Ground-state bootstrap of two capacitively coupled Josephson junctions

Superconducting islands 1 and 2 and the ground, 0, are joined by the junctions 1–0 and 2–0 (area 0.5). A junction of the default area, 1, has capacitance C and Josephson energy 4, in units of e²/2C. A further capacitance C joins 1–2. H = 4nᵀc⁻¹n + V, where c is the capacitance matrix in units of C, nⱼ = −i ∂/∂φⱼ counts Cooper pairs, with no cut-off, and
  V = −4 cos φ₁ − 2 cos φ₂.
Bound the ground energy E₀ on both sides.

Bounds, including derived ones, are rounded outwards (lower ones down, upper ones up). Gaps and growth factors come from the printed numbers, and keep two significant digits.

Here c = [2, −1; −1, 1.5], so the charging energy is 3n₁² + 4n₁n₂ + 4n₂². The ground state is invariant under (φ₁, φ₂) → (−φ₁, −φ₂). For an angle θ, write i[H, θ] = 2κm with [θ, m] = i, and V′ = i[m, V]. The stationarity of m sin tθ is the recursion 2κt⟨m cos tθ m⟩ = ⟨V′ sin tθ⟩ − ½κt³⟨cos tθ⟩. For instance, at t = 1:
  θ = φ₁: κ = 3, m = (3n₁ + 2n₂)/3, V′ = (12 sin φ₁ + 4 sin φ₂)/3
    ⟨m cos θ m⟩ = (12 − 9⟨cos φ₁⟩ − 12⟨cos 2φ₁⟩ − 4⟨cos(φ₁ + φ₂)⟩ + 4⟨cos(φ₁ − φ₂)⟩)/36
  θ = φ₂: κ = 4, m = 0.5n₁ + n₂, V′ = 2 sin φ₁ + 2 sin φ₂
    ⟨m cos θ m⟩ = 0.125 − 0.25⟨cos φ₂⟩ − 0.125⟨cos(φ₁ + φ₂)⟩ + 0.125⟨cos(φ₁ − φ₂)⟩ − 0.125⟨cos 2φ₂⟩

For a real periodic F, H is the local energy ε = (H exp F)/exp F plus a positive form in the operators ∂ⱼ − ∂ⱼF. Take
  F = 0.6 cos φ₁ + 0.3 cos φ₂
  ∂₁F = −0.6 sin φ₁
  ∂₂F = −0.3 sin φ₂
  ε = −0.72 − 2.2 cos φ₁ − 0.8 cos φ₂ + 0.54 cos 2φ₁ + 0.36 cos(φ₁ + φ₂) − 0.36 cos(φ₁ − φ₂) + 0.18 cos 2φ₂
A sum of squares proves ε ≥ −3.22, so E₀ ≥ −3.22. With more harmonics,
  F = 0.82 cos φ₁ + 0.37 cos φ₂ − 0.04 cos 2φ₁ − 0.02 cos(φ₁ + φ₂) + 0.14 cos(φ₁ − φ₂) − 0.02 cos 2φ₂
  ε = −1.3268 − 1.4024 cos φ₁ − 0.4936 cos φ₂ + 0.5314 cos 2φ₁ + 0.4092 cos(φ₁ + φ₂) − 0.1996 cos(φ₁ − φ₂) − 0.049 cos 2φ₂ − 0.1968 cos 3φ₁ − 0.1412 cos(2φ₁ + φ₂) + 0.174 cos(2φ₁ − φ₂) − 0.11 cos(φ₁ + 2φ₂) + 0.1692 cos(φ₁ − 2φ₂) − 0.0592 cos 3φ₂ + 0.0096 cos 4φ₁ + 0.008 cos(3φ₁ + φ₂) − 0.0112 cos(3φ₁ − φ₂) + 0.0086 cos(2φ₁ + 2φ₂) + 0.023 cos(2φ₁ − 2φ₂) + 0.0048 cos(φ₁ + 3φ₂) − 0.0112 cos(φ₁ − 3φ₂) + 0.0032 cos 4φ₂
Now ε ≥ −2.67, so E₀ ≥ −2.67.

At level L, an operator O combines products of up to L of V's exponentials, and of up to L − 1 with one nⱼ. Every state has ⟨O†O⟩ ≥ 0, and the ground state is stationary and has ⟨O†[H, O]⟩ ≥ 0 too. The least and greatest ⟨H⟩ that they allow bound E₀, by exactly checked semidefinite duals. The gap is from the lower bound to the best trial energy, relative to the energy gained from V, −E₀ ≈ 2.31.

L | operators | lower, from ⟨O†O⟩ alone | lower | upper | gap | seconds
1 | 7 | −2.85 | −2.65 | none | 0.15 | 0.06
2 | 23 | −2.368 | −2.321 | −0.89 | 0.0051 | 0.2
3 | 51 | −2.320 | −2.309287 | −1.85 | 2.2×10⁻⁵ | 1
4 | 91 | −2.3112 | −2.30923615 | −1.98 | 1.1×10⁻⁷ | 9

Trial states give E₀ ≤ −2.237 (a product state) and E₀ ≤ −2.30923590 (all |nⱼ| ≤ 15). The bootstrap's upper bound can't pass about −2.12, the ground energy with n shifted by (0.5, 0.5), whose commutators are the same. With constraints left out at level 3:

restriction | lower | distance from the best trial energy grows by
only multiples of one term's angle | −2.3158 | ×130
⟨O†[H, O]⟩ ≥ 0 only at level 2, stationarity kept | −2.3112 | ×38
no product of three exponentials | −2.30980 | ×11
no new operator uses φ₁ | −2.3168 | ×150
no new operator uses φ₂ | −2.3156 | ×120

The constraints bound other means too. The last two columns are uncertified.

mean of | certified at level 3, with ⟨H⟩ ≤ the trial energy | an optimum of ⟨O†O⟩ ≥ 0 at level 1 | product state
cos φ₁ | [0.6860, 0.6878] | 0.71 | 0.68
cos φ₂ | [0.4661, 0.4687] | 0.56 | 0.42
n₁² | [0.3400, 0.3427] | 0.27 | 0.31
n₁n₂ | [−0.0492, −0.0481] | −0.056 | 0 within 10⁻⁴
n₂² | [0.1350, 0.1369] | 0.12 | 0.095

O = sin φ₁ − sin φ₂ has zero mean, ⟨O[H, O]⟩ ≤ 2.7 and ⟨O²⟩ ≥ 0.663, so E₁ − E₀ ≤ 4.073 (diagonalization gives 2.852). Second-order perturbation theory gives −3.167, which is provably too low. The harmonic approximation min V + ½Σω, with min V ≈ −6 and ω ≈ 2.83, 5.66, gives −1.755, which is provably too high.